A lower bound worked in full for BeH₂⁻ with Be–H1 at 2.8 Å, (3e, 4o)

The model geometry is C2v, with these bond lengths in Å: each Be–H 1.41. Angle: H1–Be–H2 127°. From there Be–H1 is set to 2.8 Å, the pieces moving rigidly. H is the Coulomb Hamiltonian of 3 electrons in the 4 natural orbitals of a ²A′ CASSCF/def2-SVP solution, with 2 inner orbitals (2 a′) kept full.

Orbitals (Cs labels; main atomic weights; outer means beyond the valence shells):
1 (a′): σ(Be–H1); H1 1s 73%, Be 2s 13%
2 (a′): on Be; Be 2p 43%, Be 2s 42%
3 (a′): σ*(Be–H1); Be 2p 56%, H1 1s 20%, non-valence 14%
4 (a″): outer H1 p

With E_pq = Σ_σ a†_pσ a_qσ, and leaving out the constant energy of the nuclei and inner orbitals, H = Σ h_pq E_pq + ½ Σ (pq|rs)(E_pq E_rs − δ_qr E_ps). The integrals below, rounded to whole millihartrees (mEh), define this finite model, whose lower bounds say nothing about the continuum. Those not related to them by permutation symmetry are zero.
h₁₁ = −697, h₂₂ = −457, h₃₃ = −409, h₄₄ = 754, h₁₂ = 20, h₁₃ = 85, h₂₃ = −73
(11|11) = 410, (22|22) = 335, (33|33) = 361, (44|44) = 764, (11|22) = 211, (11|33) = 363, (11|44) = 506, (22|33) = 234, (22|44) = 195, (33|44) = 434
(12|12) = 28, (13|13) = 108, (14|14) = 82, (23|23) = 28, (24|24) = 8, (34|34) = 54
(11|12) = −46, (11|13) = −103, (11|23) = 60, (12|13) = 43, (12|22) = 35, (12|23) = −12, (12|33) = −31, (12|44) = −87, (13|22) = 18, (13|23) = −32, (13|33) = −78, (13|44) = −200, (14|24) = −24, (14|34) = −63, (22|23) = −12, (23|33) = 42, (23|44) = 87, (24|34) = 20

Enclose its lowest doublet energy E by a trial state and a certificate short enough to check.

Energy bounds are rounded outwards (lower ones down, upper ones up), and floors on eigenvalues and the certificate's constant are rounded down. Gaps come from the printed energies.

The determinant Φ with occupations |2100⟩ has E₀ = 2h₁₁ + h₂₂ + (11|11) + 2(11|22) − (12|12) = −1047. These orthogonal functions have its spin:
E₃₁²Φ/2, with coupling to Φ (13|13) = 108, lies −2h₁₁ + 2h₃₃ − (11|11) + (33|33) − 2(11|22) + 2(22|33) + (12|12) − (23|23) = 573 above it
E₂₁E₃₁Φ, with coupling to Φ (12|13) = 43, lies −2h₁₁ + h₂₂ + h₃₃ − (11|11) + (22|22) − 2(11|22) + 2(22|33) + (12|12) − (23|23) = 499 above it
E₃₁E₃₂Φ, with coupling to Φ (13|23) = −32
E₄₁²Φ/2, with coupling to Φ (14|14) = 82
On Φ and these, H − E₀ has the lower triangle [0; 108, 573; 43, −43, 499; −32, 10, 12, 511; 82, 54, 20, 0, 3244]. The coefficients 1, −0.19, −0.1, 0.06, −0.02 give E ≤ −1047 − 29.4631/1.0501 ≤ −1075.05. Full CI, which is numerically exact, gives E ≤ −1075.683, so the correlation energy E₀ − E is 28.683 mEh.

On 3 electrons, H is a sum over pairs of K = (h + h′)/2 + v, where h and h′ act on the pair's two electrons and v is their repulsion. A doublet has on average 1.5 singlet and 1.5 triplet pairs. Each costs at least K's lowest eigenvalue for its spin (the D condition). The normalized pair 11 has 2×(−697)/2 + 410 = −287.0, and 12 has (−697 − 457)/2 + 211 ± 28. Here are K's blocks, as rounded lower triangles, each with a floor on its eigenvalues that was proved by exact elimination.
Singlet 11, 12, 13, 22, 23, 33, 44: [−287.0; −50.9, −338.0; −85.6, 66.5, −82.0; 28.0, 63.6, −17.0, −122.0; 60.8, 48.5, −53.0, −68.6, −171.0; 108.0, −45.3, −50.2, 28.0, 7.8, −48.0; 82.0, −33.9, −89.1, 8.0, 28.3, 54.0, 1518.0] ≥ −423.2
Singlet 14, 24, 34: [616.5; −101.0, 351.5; −220.5, 70.5, 660.5] ≥ 317.3
Triplet 12, 13, 23: [−394.0; −19.5, −298.0; −72.5, 11.0, −227.0] ≥ −422.8
Triplet 14, 24, 34: [452.5; −53.0, 335.5; −94.5, 30.5, 552.5] ≥ 314.8
So E ≥ −1.5×423.2 − 1.5×422.8 = −1269.0, a gap of 674% of the correlation energy.

Holes give the Q condition. The full shell has the Fock elements F₁₁ = −697 + 410 + 2×211 − 28 + 2×363 − 108 + 2×506 − 82 = 1655, F₂₂ = −457 + 335 + 2×211 − 28 + 2×234 − 28 + 2×195 − 8 = 1094, F₃₃ = −409 + 361 + 2×363 − 108 + 2×234 − 28 + 2×434 − 54 = 1824, F₄₄ = 754 + 764 + 2×506 − 82 + 2×195 − 8 + 2×434 − 54 = 3644, F₁₂ = −171, F₁₃ = −385 and F₂₃ = 188, and the energy tr(h + F) = 7408. Its 5 holes have −F for h and the same repulsion, and form 4 singlet and 6 triplet pairs.
Singlet 11, 12, 13, 22, 23, 33, 44: [−417.5; −4.6, −448.3; −9.5, 56.0, −398.8; 28.0, 110.0, −17.0, −212.0; 60.8, 102.3, −20.3, −83.4, −467.5; 108.0, −45.3, 25.8, 28.0, −7.1, −551.0; 82.0, −33.9, −89.1, 8.0, 28.3, 54.0, −1058.0] ≥ −1085.0
Singlet 14, 24, 34: [−736.8; −68.3, −981.5; −166.8, 60.0, −879.0] ≥ −1010.1
Triplet 12, 13, 23: [−504.3; −30.0, −614.8; −126.3, 43.8, −523.5] ≥ −646.9
Triplet 14, 24, 34: [−900.8; −20.3, −997.5; −40.8, 20.0, −987.0] ≥ −1014.2
So E ≥ 7408 − 4×1085.0 − 6×1014.2 = −3017.2, a gap of 6769%.

Subtracting squares first does better. Let γ_pq = ⟨E_pq⟩ and Γ_pq,rs = Σ_στ ⟨a†_pσ a†_qτ a_sτ a_rσ⟩ = Γ_qp,sr = Γ_rs,pq in a real state, so that ⟨H⟩ = Σ h_pq γ_pq + ½ Σ (pr|qs) Γ_pq,rs. ‖B‖² is ⟨B†B⟩ summed over any spin components, P†_pq = a†_p↑a†_q↓ + a†_q↑a†_p↓ (one term if p = q), and σ_pq = a†_p σ a_q with Pauli's matrices.
s₁ = ‖P†₂₂ + 0.55P†₁₁ − 0.43P†₁₃ + 0.11P†₃₃‖² = 1.6844 − 0.4874γ₁₁ − γ₂₂ − 0.197γ₃₃ + 0.5676γ₁₃ + 0.15125Γ₁₁,₁₁ + 0.1849Γ₁₃,₁₃ + 0.1849Γ₁₃,₃₁ + 0.5Γ₂₂,₂₂ + 0.00605Γ₃₃,₃₃ − 0.473Γ₁₁,₁₃ + 0.55Γ₁₁,₂₂ + 0.0605Γ₁₁,₃₃ − 0.86Γ₁₃,₂₂ − 0.0946Γ₁₃,₃₃ + 0.11Γ₂₂,₃₃
s₂ = ‖P†₁₃ + 0.54P†₁₂ − 0.53P†₁₁ − 0.15P†₃₃‖² = 2.8866 − 1.5725γ₁₁ − 0.2916γ₂₂ − 1.0225γ₃₃ + 0.5724γ₁₂ + 1.36γ₁₃ − 1.08γ₂₃ + 0.14045Γ₁₁,₁₁ + 0.2916Γ₁₂,₁₂ + 0.2916Γ₁₂,₂₁ + Γ₁₃,₁₃ + Γ₁₃,₃₁ + 0.01125Γ₃₃,₃₃ − 0.5724Γ₁₁,₁₂ − 1.06Γ₁₁,₁₃ + 0.0795Γ₁₁,₃₃ + 1.08Γ₁₂,₁₃ + 1.08Γ₁₂,₃₁ − 0.162Γ₁₂,₃₃ − 0.3Γ₁₃,₃₃
s₃ = ‖P†₁₁ − 0.32P†₁₂ + 0.21P†₃₃ + 0.12P†₂₃‖² = 1.2777 − 1.1024γ₁₁ − 0.1168γ₂₂ − 0.0585γ₃₃ + 0.64γ₁₂ + 0.0768γ₁₃ − 0.0504γ₂₃ + 0.5Γ₁₁,₁₁ + 0.1024Γ₁₂,₁₂ + 0.1024Γ₁₂,₂₁ + 0.0144Γ₂₃,₂₃ + 0.0144Γ₂₃,₃₂ + 0.02205Γ₃₃,₃₃ − 0.64Γ₁₁,₁₂ + 0.24Γ₁₁,₂₃ + 0.21Γ₁₁,₃₃ − 0.0768Γ₁₂,₂₃ − 0.0768Γ₁₂,₃₂ − 0.1344Γ₁₂,₃₃ + 0.0504Γ₂₃,₃₃
s₄ = ‖P†₁₁ − 0.69P†₁₃ + 0.2P†₃₃ + 0.15P†₂₃‖² = 2.0372 − 1.4761γ₁₁ − 0.0225γ₂₂ − 0.5386γ₃₃ + 0.207γ₁₂ + 1.656γ₁₃ − 0.06γ₂₃ + 0.5Γ₁₁,₁₁ + 0.4761Γ₁₃,₁₃ + 0.4761Γ₁₃,₃₁ + 0.0225Γ₂₃,₂₃ + 0.0225Γ₂₃,₃₂ + 0.02Γ₃₃,₃₃ − 1.38Γ₁₁,₁₃ + 0.3Γ₁₁,₂₃ + 0.2Γ₁₁,₃₃ − 0.207Γ₁₃,₂₃ − 0.207Γ₁₃,₃₂ − 0.276Γ₁₃,₃₃ + 0.06Γ₂₃,₃₃
s₅ = ‖σ₄₄‖² = 3γ₄₄ − 3Γ₄₄,₄₄

In ⟨H⟩ − 48s₁ − 65.7s₂ − 170.9s₃ − 95.2s₄ − 316.2s₅, these coefficients change:
constant: −1.6844×48 − 2.8866×65.7 − 1.2777×170.9 − 2.0372×95.2 ≥ −682.81
γ₁₁: −697 + 0.4874×48 + 1.5725×65.7 + 1.1024×170.9 + 1.4761×95.2 ≈ −241.37
γ₂₂: −457 + 48 + 0.2916×65.7 + 0.1168×170.9 + 0.0225×95.2 ≈ −367.74
γ₃₃: −409 + 0.197×48 + 1.0225×65.7 + 0.0585×170.9 + 0.5386×95.2 ≈ −271.09
γ₄₄: 754 − 3×316.2 = −194.6
γ₁₂: 40 − 0.5724×65.7 − 0.64×170.9 − 0.207×95.2 ≈ −126.69
γ₁₃: 170 − 0.5676×48 − 1.36×65.7 − 0.0768×170.9 − 1.656×95.2 ≈ −117.37
γ₂₃: −146 + 1.08×65.7 + 0.0504×170.9 + 0.06×95.2 ≈ −60.72
Γ₁₁,₁₁: 205 − 0.15125×48 − 0.14045×65.7 − 0.5×170.9 − 0.5×95.2 ≈ 55.46
Γ₁₂,₁₂: 211 − 0.2916×65.7 − 0.1024×170.9 ≈ 174.34
Γ₁₂,₂₁: 28 − 0.2916×65.7 − 0.1024×170.9 ≈ −8.66
Γ₁₃,₁₃: 363 − 0.1849×48 − 65.7 − 0.4761×95.2 ≈ 243.1
Γ₁₃,₃₁: 108 − 0.1849×48 − 65.7 − 0.4761×95.2 ≈ −11.9
Γ₂₂,₂₂: 167.5 − 0.5×48 = 143.5
Γ₂₃,₂₃: 234 − 0.0144×170.9 − 0.0225×95.2 ≈ 229.4
Γ₂₃,₃₂: 28 − 0.0144×170.9 − 0.0225×95.2 ≈ 23.4
Γ₃₃,₃₃: 180.5 − 0.00605×48 − 0.01125×65.7 − 0.02205×170.9 − 0.02×95.2 ≈ 173.8
Γ₄₄,₄₄: 382 + 3×316.2 = 1330.6
Γ₁₁,₁₂: −92 + 0.5724×65.7 + 0.64×170.9 ≈ 54.98
Γ₁₁,₁₃: −206 + 0.473×48 + 1.06×65.7 + 1.38×95.2 ≈ 17.72
Γ₁₁,₂₂: 28 − 0.55×48 = 1.6
Γ₁₁,₂₃: 86 − 0.24×170.9 − 0.3×95.2 ≈ 16.42
Γ₁₁,₃₃: 108 − 0.0605×48 − 0.0795×65.7 − 0.21×170.9 − 0.2×95.2 ≈ 44.94
Γ₁₂,₁₃: 120 − 1.08×65.7 ≈ 49.04
Γ₁₂,₂₃: −24 + 0.0768×170.9 ≈ −10.87
Γ₁₂,₃₁: 86 − 1.08×65.7 ≈ 15.04
Γ₁₂,₃₂: 36 + 0.0768×170.9 ≈ 49.13
Γ₁₂,₃₃: −64 + 0.162×65.7 + 0.1344×170.9 ≈ −30.39
Γ₁₃,₂₂: −24 + 0.86×48 = 17.28
Γ₁₃,₂₃: −62 + 0.207×95.2 ≈ −42.29
Γ₁₃,₃₂: −64 + 0.207×95.2 ≈ −44.29
Γ₁₃,₃₃: −156 + 0.0946×48 + 0.3×65.7 + 0.276×95.2 ≈ −105.47
Γ₂₂,₃₃: 28 − 0.11×48 = 22.72
Γ₂₃,₃₃: 84 − 0.0504×170.9 − 0.06×95.2 ≈ 69.67
Sharing each, unrounded, among its equal moments gives new integrals, and a new K.
Singlet 11, 12, 13, 22, 23, 33, 44: [−130.44; −5.91, −138.87; −28.97, 16.86, −25.03; 1.60, 4.71, 12.22, −80.74; 11.61, −10.22, −74.97, −38.44, −66.62; 44.94, −21.49, −116.08, 22.72, 27.80, 76.50; 82.00, −33.94, −89.10, 8.00, 28.28, 54.00, 2466.60] ≥ −142.39
Singlet 14, 24, 34: [370.02; −142.67, −78.17; −292.34, 91.82, 255.15] ≥ −119.94
Triplet 12, 13, 23: [−121.55; 1.82, −1.23; −0.66, −30.67, −113.42] ≥ −121.67
Triplet 14, 24, 34: [206.02; −94.67, −94.17; −166.34, 51.82, 147.15] ≥ −121.61
So E ≥ −682.81 − 1.5×142.39 − 1.5×121.67 = −1078.90, a gap of 11%, and with the short trial state −1078.90 ≤ E ≤ −1075.05.

What each square buys, with the weights optimized afresh each time:
square | E ≥ with those up to it | E ≥ with all but it
s₁ | −1197.3 | −1103.0
s₂ | −1148.1 | −1126.9
s₃ | −1121.6 | −1139.2
s₄ | −1080.4 | −1120.5
s₅ | −1078.9 | −1080.4

A semidefinite program over all squares of aa, a†a† and a†a (DQG) certifies −1075.761 (a gap of 0.27%, in 0.06 s). Adding T1 and T2′, the sums of two squares of cubic operators whose three-electron terms cancel, gives −1075.684 (exact but for rounding).